Ising model on the fcc lattice, with J₁, J₂, J₃, J₅ and h

The infinite fcc lattice consists of the integer points (x, y, z) with x + y + z even, with metric R² = x² + y² + z². Each site has a spin σ = ±1, and H = Σ J σᵢσⱼ − Σ h σᵢ, counting each pair once, with couplings labelled by symmetry class.

class | R² | example | pairs per site
1 | 2 | (0,0,0) to (1,1,0) | 6
2 | 4 | (0,0,0) to (2,0,0) | 3
3 | 6 | (0,0,0) to (2,1,1) | 12
5 | 10 | (0,0,0) to (3,1,0) | 12

Bound the ground-state energy per site, E₀, for (J₁, J₂, J₃, J₅, h) = (3, 1, −1, 1, 1), (3, 1, 1, −3, 15), (3, 1, 1, 1, 30), (3, 1, 1, 1, 82) and (10, 11, 2, 1, 121).

With spatial averages M = ⟨σ⟩ and C = ⟨σᵢσⱼ⟩, the energy per site is E = 6J₁C₁ + 3J₂C₂ + 12J₃C₃ + 12J₅C₅ − hM. An inequality that holds in every state of a small cluster can be averaged over all the cluster's symmetry images. That makes it a linear constraint on these moments in any configuration, periodic or not. Below, a, b, c, … are the values on a cluster's sites, in order, and brackets give the classes of their pairs. Each step adds a constraint that the last optimum violates, and minimizes E again. The steps were picked from a wider search, with the final certificate known.

For (3, 1, −1, 1, 1), E = −M + 18C₁ + 3C₂ − 12C₃ + 12C₅. Term by term, E ≥ −46 at the moments (M, C₁, C₂, C₃, C₅) = (1, −1, −1, 1, −1).
On the pair a (0,0,0), b (1,1,0) [in class 1], L₁ = ⟨(1−a)(1−b)⟩ = 1 − 2M + C₁ ≥ 0. It was −2 at the last optimum; now linear programming gives E ≥ −45 at (0, −1, −1, 1, −1).
On the triangle a (2,0,0), b (1,1,0), c (0,−1,1) [ab in class 1; ac, bc in 3], ⟨(a+b−c)²⟩ = 3 + 2C₁ − 4C₃ ≥ 1, as the sum is odd, so L₂ = 1 + C₁ − 2C₃ ≥ 0. It was −2; now E ≥ −33 at (0, −1, −1, 0, −1).
On (0,0,0), (3,1,0), (0,1,1) [ac in 1; ab, bc in 5], (a+b+c)² ≥ 1 gives L₃ = 1 + C₁ + 2C₅ ≥ 0. It was −2; now E ≥ −21 at (0, −1, −1, 0, 0).
On (0,0,0), (1,1,0), (1,0,1) [all pairs in class 1], (a+b+c)² ≥ 1 gives L₄ = 1 + 3C₁ ≥ 0. It was −2; now E ≥ −52/3 at (1/3, −1/3, −1, 1/3, −1/3).
On (0,0,0), (3,1,0), (0,2,0) [ac in 2; ab, bc in 5], (a+b+c)² ≥ 1 gives L₅ = 1 + C₂ + 2C₅ ≥ 0. It was −2/3; now E ≥ −46/3 at (1/3, −1/3, −1/3, 1/3, −1/3).
On the tetrahedron a (0,0,0), b (3,1,0), c (3,0,1), d (0,1,1) [ad, bc in 1; ab, ac, bd, cd in 5], ⟨(a+b+c+d−1)²⟩ = 5 − 8M + 4C₁ + 8C₅ ≥ 1, so L₆ = 1 − 2M + C₁ + 2C₅ ≥ 0. It was −2/3; now E ≥ −15 at (0, −1/3, −1/3, 1/3, −1/3).
On a (1,0,−1), b (0,0,0), c (2,0,0), d (1,3,0), e (1,0,1) [ab, ac, be, ce in 1; ae, bc in 2; ad, bd, cd, de in 5], ⟨(a+b+c+d+e)²⟩ = 5 + 8C₁ + 4C₂ + 8C₅ ≥ 1, so L₇ = 1 + 2C₁ + C₂ + 2C₅ ≥ 0. It was −2/3; now E ≥ −13 at (0, −1/3, 1/3, 1/3, −1/3).
The certificate is E + 13 = 6L₂ + (5/2)L₃ + L₄ + (1/2)L₆ + 3L₇, in which no term is negative. From above, a search of periodic cells suggests σ = −1 only where 2x + z ≡ 0, 1 mod 4 (4-site cell, chalcopyrite-like order). Per cell 16 of 24, 4 of 12, 16 of 48 and 32 of 48 pairs are antiparallel, which matches the optimum, so E₀ = −13.
Relative to the ordering energy (a uniformly random configuration’s energy minus this one’s), 13, the gap went 254%, 246%, 154%, 62%, 33%, 18%, 15%, 0, and dropping one constraint reopens it to 62% (L₂), 13% (L₃), 15% (L₄), 2.6% (L₆) or 15% (L₇). For general couplings the multipliers are −6J₃ on L₂, (12J₅ − 6J₂ − h)/2 on L₃, 2J₁ − J₂ + 2J₃ − 2J₅ on L₄, h/2 on L₆ and 3J₂ on L₇. Varying J₅ alone, the proof holds for 7/12 ≤ J₅ ≤ 3/2.

For (3, 1, 1, −3, 15), E = −15M + 18C₁ + 3C₂ + 12C₃ − 36C₅. With L₁ to L₇, E ≥ −62 at (1/3, −1/3, −1, −1, 1).
On (0,0,0), (2,1,1) [in class 3], L₈ = ⟨(1−a)(1−b)⟩ = 1 − 2M + C₃ ≥ 0. It was −2/3; now E ≥ −57 at (0, −1/3, −1, −1, 1).
On the sites of L₃, (a−b+c)² ≥ 1 gives L₉ = 1 + C₁ − 2C₅ ≥ 0. It was −4/3; now E ≥ −33 at (0, −1/3, −1, −1, 1/3).
On (1,2,−1), (0,0,0), (2,1,1) [all pairs in class 3], (a+b+c)² ≥ 1 gives L₁₀ = 1 + 3C₃ ≥ 0. It was −2; now E ≥ −30 at (1/3, −1/3, −1, −1/3, 1/3).
On the sites of L₅, (a−b+c)² ≥ 1 gives L₁₁ = 1 + C₂ − 2C₅ ≥ 0. It was −2/3; now E ≥ −28 at (1/3, −1/3, −1/3, −1/3, 1/3).
On a (2,1,−1), b (0,0,0), c (0,2,0), d (1,0,1), e (2,1,1) [bd, de in 1; ae, bc in 2; ab, ac, ad, be, cd, ce in 3], ⟨(a+b+c+d+e−2)²⟩ = 9 − 20M + 4C₁ + 4C₂ + 12C₃ ≥ 1, so L₁₂ = 2 − 5M + C₁ + C₂ + 3C₃ ≥ 0. It was −4/3; now E ≥ −26 at (1/3, 1/3, 1/3, −1/3, 2/3).
On (0,0,0), (3,1,0), (1,0,1) [ac in 1; bc in 3; ab in 5], (b+c−a)² ≥ 1 gives L₁₃ = 1 − C₁ + C₃ − C₅ ≥ 0. It was −1/3; now E ≥ −76/3 at (1/3, 1/9, 5/9, −1/3, 5/9).
The certificate is E + 76/3 = 17L₉ + (1/3)L₁₀ + 3L₁₂ + 2L₁₃. Take σ = −1 only where z ≡ 0 mod 3 (3-site cell). Per cell 8 of 18, 2 of 9, 24 of 36 and 8 of 36 pairs are antiparallel, which matches the optimum, so E₀ = −76/3.
Relative to the ordering energy, 76/3, the gap went 145%, 125%, 30%, 18%, 11%, 2.6%, 0, and dropping one constraint reopens it to 89% (L₉), 2.6% (L₁₀), 11% (L₁₂) or 2.6% (L₁₃). The simpler choice of σ = +1 everywhere has moments (1, 1, 1, 1, 1), so the certificate's nonzero terms are L₁₀ = 4 and L₁₂ = 2, and it lies (1/3)·4 + 3·2 = 22/3 above the lower bound.

For (3, 1, 1, 1, 30), E = −30M + 18C₁ + 3C₂ + 12C₃ + 12C₅. With L₁ to L₁₃, E ≥ −17 at (1/3, −1/3, 1, −1/3, 0).
On the tetrahedron a (1,−1,0), b (0,2,0), c (−1,0,1), d (2,1,1) [ac, ad, bc, bd in 3; ab, cd in 5], ⟨(a+b+c+d−1)²⟩ = 5 − 8M + 8C₃ + 4C₅ ≥ 1, so L₁₄ = 1 − 2M + 2C₃ + C₅ ≥ 0. It was −1/3; now E ≥ −33/2 at (1/3, −1/3, 1/2, −1/6, 0).
On the regular tetrahedron a (0,0,0), b (1,1,0), c (1,0,1), d (0,1,1) [all pairs in class 1], ⟨(a+b+c+d−1)²⟩ = 5 − 8M + 12C₁ ≥ 1, so L₁₅ = 1 − 2M + 3C₁ ≥ 0. It was −2/3; now E ≥ −15 at (1/5, −1/5, −1/5, −1/5, −1/5).
On a (0,0,0), b (2,0,0), c (−1,1,0), d (1,1,0), e (−1,0,1), f (1,0,1), g (0,1,1) [ac, ad, ae, af, ag, bd, bf, ce, cg, df, dg, eg, fg in 1; ab, cd, ef in 2; bg, cf, de in 3; bc, be in 5], ⟨(a+b+c+d+e+f+g−2)²⟩ = 11 − 28M + 26C₁ + 6C₂ + 6C₃ + 4C₅ ≥ 1, so L₁₆ = 5 − 14M + 13C₁ + 3C₂ + 3C₃ + 2C₅ ≥ 0. It was −2; now E ≥ −13 at (1/2, 0, 2/3, 0, 0).
The certificate is E + 13 = (11/4)L₆ + (9/2)L₁₄ + (3/4)L₁₅ + L₁₆. Take σ = −1 only at (0,0,0), (1,0,1), (1,0,3), with periods (2,2,0), (2,0,2), (0,2,2) (8-site cell). Per cell 28 of 48, 6 of 24, 56 of 96 and 56 of 96 pairs are antiparallel, and the moments are (1/4, −1/6, 1/2, −1/6, −1/6), so E₀ = −13.
Relative to the ordering energy, 13, the gap went 31%, 27%, 15%, 0, and dropping one constraint reopens it to 23% (L₆), 15% (L₁₄), 2.2% (L₁₅) or 15% (L₁₆). The simpler choice of σ = −1 only at (0,0,0), with periods (2,0,0), (0,2,0), (0,0,2) (4-site cell, L1₂ order) has moments (1/2, 0, 1, 0, 0), so the certificate's nonzero term is L₁₆ = 1, and it lies 1 above the lower bound.

For (3, 1, 1, 1, 82), E = −82M + 18C₁ + 3C₂ + 12C₃ + 12C₅. With L₁ to L₁₆, E ≥ −55 at (1, 1, −1, 1, 0).
On (0,0,0), (3,1,0) [in class 5], L₁₇ = ⟨(1−a)(1−b)⟩ = 1 − 2M + C₅ ≥ 0. It was −1; now E ≥ −41 at (5/7, 3/7, −1/7, 3/7, 3/7).
On (0,0,0), (2,0,0) [in class 2], L₁₈ = ⟨(1−a)(1−b)⟩ = 1 − 2M + C₂ ≥ 0. It was −4/7; now E ≥ −201/5 at (3/5, 1/5, 1/5, 1/5, 1/5).
On a (1,0,−1), b (1,−1,0), c (0,0,0), d (2,0,0), e (1,1,0), f (0,−1,1), g (1,0,1), k (0,1,1) [ab, ac, ad, ae, bc, bd, bf, bg, ce, cf, cg, ck, de, dg, eg, ek, fg, gk in 1; ag, be, cd, fk in 2; af, ak, bk, df, dk, ef in 3], ⟨(a+b+c+d+e+f+g+k−5)²⟩ = 33 − 80M + 36C₁ + 8C₂ + 12C₃ ≥ 1, so L₁₉ = 8 − 20M + 9C₁ + 2C₂ + 3C₃ ≥ 0. It was −6/5; now E ≥ −39 at (3/4, 1/2, 1/2, 1/2, 1/2).
The certificate is E + 39 = 9L₁ + 9L₈ + 12L₁₇ + L₁₈ + L₁₉. Take σ = −1 only at (0,0,0), with periods (2,2,0), (2,0,2), (0,2,2) (8-site cell). Per cell 12 of 48, 6 of 24, 24 of 96 and 24 of 96 pairs are antiparallel, which matches the optimum, so E₀ = −39.
Relative to the ordering energy, 39, the gap went 41%, 5.1%, 3.1%, 0, and dropping one constraint reopens it to 3.7% (L₁), 8.3% (L₈), 26% (L₁₇), 0.85% (L₁₈) or 3.1% (L₁₉). As C₁ = 1/2 − (5/4)L₁ − (3/4)L₈ − (1/2)L₁₈ + (1/4)L₁₉, any configuration within ε of E₀ has 1/2 − (1/2)ε ≤ C₁ ≤ 1/2 + (1/4)ε.

For (10, 11, 2, 1, 121), E = −121M + 60C₁ + 33C₂ + 24C₃ + 12C₅. With L₁ to L₁₉, E ≥ −1846/37 at (17/37, 9/74, −3/37, 19/222, −3/37).
On a (0,0,0), b (2,0,0), c (−1,1,0), d (1,1,0), e (−1,0,1), f (1,0,1), g (0,1,1), k (2,1,1), add these lines, whose means follow the arrows:
  −3(a + b + c + d + e + f + g + k) → −24M
  ac + ad + ae + af + ag + bd + bf + bk + ce + cg + df + dg + dk + eg + fg + fk → 16C₁
  ab + cd + ef + gk → 4C₂
  ak + bg + cf + de → 4C₃
  bc + be + ck + ek → 4C₅
Over 2⁸ states the least sum is −8, so L₂₀ = 2 − 6M + 4C₁ + C₂ + C₃ + C₅ ≥ 0. It was −77/222; now E ≥ −3202/67 at (13/67, 2/67, −41/67, −10/67, −13/67).
On the tetrahedron a (2,1,−1), b (0,0,0), c (0,2,0), d (2,1,1) [ad, bc in 2; ab, ac, bd, cd in 3], ⟨(a+b+c+d−1)²⟩ = 5 − 8M + 4C₂ + 8C₃ ≥ 1, so L₂₁ = 1 − 2M + C₂ + 2C₃ ≥ 0. It was −20/67; now E ≥ −142/3 at (1/3, 0, −1/3, 0, 1/3).
On a (0,1,−1), b (2,1,−1), c (0,0,0), d (2,0,0), e (1,1,0), f (1,0,1), g (1,2,1) [ac, ae, bd, be, ce, cf, de, df, ef, eg in 1; ab, cd, fg in 2; ad, af, ag, bc, bf, bg, cg, dg in 3], ⟨(a+b+c+d+e+f+g−2)²⟩ = 11 − 28M + 20C₁ + 6C₂ + 16C₃ ≥ 1, so L₂₂ = 5 − 14M + 10C₁ + 3C₂ + 8C₃ ≥ 0. It was −2/3; now E ≥ −187/4 at (1/4, 0, −1/2, 0, 0).
The certificate is E + 187/4 = (13/20)L₁₆ + (311/20)L₁₈ + (107/10)L₂₀ + (87/40)L₂₁ + (7/8)L₂₂. Take σ = −1 only at (0,0,0), (1,1,0), (1,0,3), with periods (2,2,0), (2,0,2), (0,2,2) (8-site cell). Per cell 24 of 48, 18 of 24, 48 of 96 and 48 of 96 pairs are antiparallel, which matches the optimum, so E₀ = −187/4.
Relative to the ordering energy, 187/4, the gap went 6.7%, 2.2%, 1.2%, 0, and dropping one constraint reopens it to 0.53% (L₁₆), 26% (L₁₈), 6.7% (L₂₀), 0.66% (L₂₁) or 1.2% (L₂₂). The simpler choice of σ = −1 only at (0,0,0), with periods (1,0,1), (1,2,−1), (−1,2,1) (4-site cell) has moments (1/2, 1/6, 0, 1/6, 1/6), so the certificate's nonzero terms are L₁₆ = 1, L₂₁ = 1/3 and L₂₂ = 1, and it lies (13/20)·1 + (87/40)·(1/3) + (7/8)·1 = 9/4 above the lower bound.

The searches whose results were kept took 2 s.